Proving the ground-state spin of a ligand-bridged pair of spin-1 ions, with an extra electron as the hopping varies

The cluster has five orbitals and seven electrons, with model parameters in eV:
- ions A and B: orbitals d₁ and d₂ at ε = −6.4; U = 5, J = 0.8
- ligand L: orbital p at ε = −4; U = 4
Each atom has Σ εᵢnᵢ + U Σ nᵢ↑nᵢ↓, plus Kanamori's (U − 5J/2)nᵢnⱼ − 2J Sᵢ·Sⱼ + J(c†ᵢ↑c†ᵢ↓cⱼ↓cⱼ↑ + h.c.) for each pair of its orbitals. The hopping −t Σσ (c†ᵢσ cⱼσ + h.c.) has t = 0.8 for A(d₁)–L(p) and B(d₁)–L(p).

Let H(λ) be this Hamiltonian with every hopping multiplied by λ. E(S) is the finite model's lowest energy with seven electrons and total spin S. Which spin is lowest at each point of 1 ≤ λ ≤ 2?

Lower bounds are rounded down, intervals where the spin is proved are rounded inwards, and those that contain a crossing outwards. Percentages come from the printed intervals.

Values on a grid prove nothing in between, but each E is a minimum of functions linear in λ, and so is concave. It therefore lies above the chord through any two lower bounds, between their points, and below the straight line ⟨H(λ)⟩ of any one trial state, whose slope is that state's hopping energy per unit λ. The lower bounds below come from verified Cholesky factorizations (the numbers of multiplets are 40 for S = 1/2 and 10 for S = 3/2; 0.05 s in all), and the lines from the lowest state at each point, rounded upwards.

λ | E(1/2) ≥ | line above E(1/2) | E(3/2) ≥ | line above E(3/2)
1 | −22.8674 | −21.9321 − 0.9352λ | −22.9100 | −22.0622 − 0.8477λ
1.25 | −23.1278 | −21.6981 − 1.1437λ | −23.1321 | −21.9773 − 0.9237λ
1.4 | −23.3078 | −21.5528 − 1.2534λ | −23.2732 | −21.9338 − 0.9566λ
2 | −24.1645 | −21.0193 − 1.5725λ | −23.8739 | −21.8042 − 1.0348λ

The lines above E(1/2) from λ = 1.4 and 2 meet at λ ≈ 1.67189, at a height of −23.6483. The rival chord, under E(3/2), is at −23.5454 there and clears both ends too, so S = 1/2 on that whole interval. Between λ = 1.25 and 1.4, the chord under E(1/2) minus the line −21.9773 − 0.9237λ above E(3/2) goes from 0.004125 to −0.03732, which gives S = 3/2 from 1.25 up to 1.2649. Between λ = 1.4 and 1.25, the chord under E(3/2) minus the line −21.5528 − 1.2534λ above E(1/2) goes from 0.03436 to −0.01255, which gives S = 1/2 from 1.4 down to 1.291. The points were chosen one at a time, each near the middle of a long stretch that was still open. Using every interval's chords and the lines from its two ends, they decide this much:

point added | proved | share of the range left open
1 and 2 | S = 3/2 on (1, 1.09); S = 1/2 on (1.53, 2) | 44%
1.4 | S = 3/2 on (1, 1.16); S = 1/2 on (1.31, 2) | 15%
1.25 | S = 3/2 on (1, 1.2649); S = 1/2 on (1.2716, 2) | 0.67%

The quartet and the doublet cross somewhere in 1.2649 ≤ λ ≤ 1.2716. At λ = 1.25 their lines' slopes are −0.9237 and −1.1437, so raising λ favours the doublet.